A parabolic quantum dot with Dresselhaus coupling in a magnetic field

An electron in the continuum plane has H = ½π² + 1.125r² + 0.75(σ_xπ_x − σ_yπ_y) − 0.1σ_z, with π = p + 2(−y, x) for a field B = 4, Pauli matrices σ and ħ = m = e = 1. Enclose E, the lowest level with J = L_z − σ_z/2 = −5/2.

Bounds, including intermediate ones, are rounded outwards (lower ones down, upper ones up). Relative gaps and percentages come from the printed numbers.

The Fock–Darwin frequencies are Ω = √(2.25 + 4) = 2.5 and Ω ± B/2 = 4.5 and 0.5. With n₊ and n₋ circular quanta, L_z = n₊ − n₋ and the energy is 2.5 + 4.5n₊ + ½n₋ − 0.1σ_z. The coupling raises n₊ while turning ↓ to ↑, with the squared element (0.75·4.5)²(n₊ + 1)/2.5 = 4.55625(n₊ + 1), and raises n₋ while turning ↑ to ↓, with 0.05625(n₋ + 1). The sector is a chain with energies aᵢ and bonds bᵢ from i to i + 1:
i | n₊, n₋, spin | aᵢ | bᵢ²
0 | 0, 2, ↑ | 3.4 | 0.16875
1 | 0, 3, ↓ | 4.1 | 4.55625
2 | 1, 3, ↑ | 8.4 | 0.225
3 | 1, 4, ↓ | 9.1 | 9.1125
4 | 2, 4, ↑ | 13.4 | 9/32
5 | 2, 5, ↓ | 14.1 | 13.66875
6 | 3, 5, ↑ | 18.4 | 0.3375
7 | 3, 6, ↓ | 19.1 | 18.225

Read as a gauge field, the coupling costs 0.5625, and the diamagnetic inequality gives H ≥ 1.5 − 0.5625 − 0.1 = 0.8375. Completing a square on each mode instead leaves 2.5 + 0.1 − 1.0125 for ↓ and 2.5 − 0.1 − 0.1125 for ↑, so H ≥ 1.5875.

Cutting the chain gives upper bounds. For lower bounds, Cauchy–Schwarz trades each bond b of the tail for shifts −w and −b²/w of its two sites. If the tail then stays above ε, there are at most as many levels below ε as negative pivots dᵢ = aᵢ − ε − bᵢ²/dᵢ₊₁.

Keep 3 sites, with w alternating between 0.043 and 0.92 from b₂ on. Site 3 becomes 9.1 − 0.92 − 0.225/0.043 ≥ 2.9474, and site 4 becomes 13.4 − 0.043 − 9.1125/0.92 ≥ 3.4521. Every two sites these rise by 3.7 and 0.048. At ε = 2.9149:
  d₂ = 5.4851 − 0.043 ≈ 5.4421
  d₁ = 1.1851 − 4.55625/5.4421 ≈ 0.347877
  d₀ = 0.4851 − 0.16875/0.347877 ≈ 0.000015
With no negative pivots, E ≥ 2.9149. The plain cut at ε = 2.9185 has
  d₂ = 5.4815
  d₁ = 1.1815 − 4.55625/5.4815 ≈ 0.350295
  d₀ = 0.4815 − 0.16875/0.350295 ≈ −0.00024
With one negative pivot, E ≤ 2.9185.

Keep 6 sites, with w alternating between 0.92 and 0.023 from b₅ on. Site 6 becomes 18.4 − 0.023 − 13.66875/0.92 ≥ 3.51966304, and site 7 becomes 19.1 − 0.92 − 0.3375/0.023 ≥ 3.50608695. Every two sites these rise by 0.048 and 2.6. At ε = 2.91495974:
  d₅ = 11.18504026 − 0.92 ≈ 10.26504
  d₄ = 10.48504026 − (9/32)/10.26504 ≈ 10.4576414
  d₃ = 6.18504026 − 9.1125/10.4576414 ≈ 5.31366787
  d₂ = 5.48504026 − 0.225/5.31366787 ≈ 5.442696627
  d₁ = 1.18504026 − 4.55625/5.442696627 ≈ 0.347909273
  d₀ = 0.48504026 − 0.16875/0.347909273 ≈ 0.000000012
With no negative pivots, E ≥ 2.91495974. The plain cut at ε = 2.91495987 has
  d₅ = 11.18504013
  d₄ = 10.48504013 − (9/32)/11.18504 ≈ 10.4598949
  d₃ = 6.18504013 − 9.1125/10.4598949 ≈ 5.31385547
  d₂ = 5.48504013 − 0.225/5.31385547 ≈ 5.4426979923
  d₁ = 1.18504013 − 4.55625/5.4426979923 ≈ 0.34790935287
  d₀ = 0.48504013 − 0.16875/0.34790935287 ≈ −0.0000000065
With one negative pivot, E ≤ 2.91495987.

In exact arithmetic, with gaps relative to the oscillator energy 2.5:
sites | first w | lower | upper | relative gap | seconds
1 | 0.53 | 2.86 | 3.41 | 0.22 | 0.03
2 | 0.92 | 2.86 | 3.22 | 0.14 | 0.04
3 | 0.043 | 2.9149 | 2.9185 | 0.0014 | 0.04
4 | 0.92 | 2.91492 | 2.91545 | 2.1e-4 | 0.04
5 | 0.028 | 2.9149597 | 2.9149613 | 6.4e-7 | 0.04
6 | 0.92 | 2.91495974 | 2.91495987 | 5.2e-8 | 0.04

The eigenstate's weights on sites 0 to 5 are about 0.38308, 0.53407, 0.08214, 6.5e-4, 5.5e-5 and 1.4e-7 (uncertified). They give ⟨σ_z⟩ ≈ −0.069. Second-order perturbation theory from site 0 gives 3.4 − 0.16875/0.7 ≈ 3.159, which is above the best upper bound by 9.8% of 2.5.

The lowest level at six values of J:
J | without the coupling | lower | upper
3/2 | 7.1 | 5.54169 | 5.54170
1/2 | 2.6 | 1.71871 | 1.71872
−1/2 | 2.4 | 2.07071 | 2.07072
−3/2 | 2.9 | 2.48360 | 2.48361
−5/2 | 3.4 | 2.91495 | 2.91496
−7/2 | 3.9 | 3.35638 | 3.35639
Of these, J = 1/2 is the lowest. Any other J has n₊ ≥ 2 or n₋ ≥ 4, so its quanta carry at least 2. Completing squares with a share 0.7 of that energy absorbs the coupling, and leaves at least 2.5 + 0.3·2 + min(0.1 − 1.0125/0.7, −0.1 − 0.1125/0.7) ≥ 1.753, so J = 1/2 is the ground state.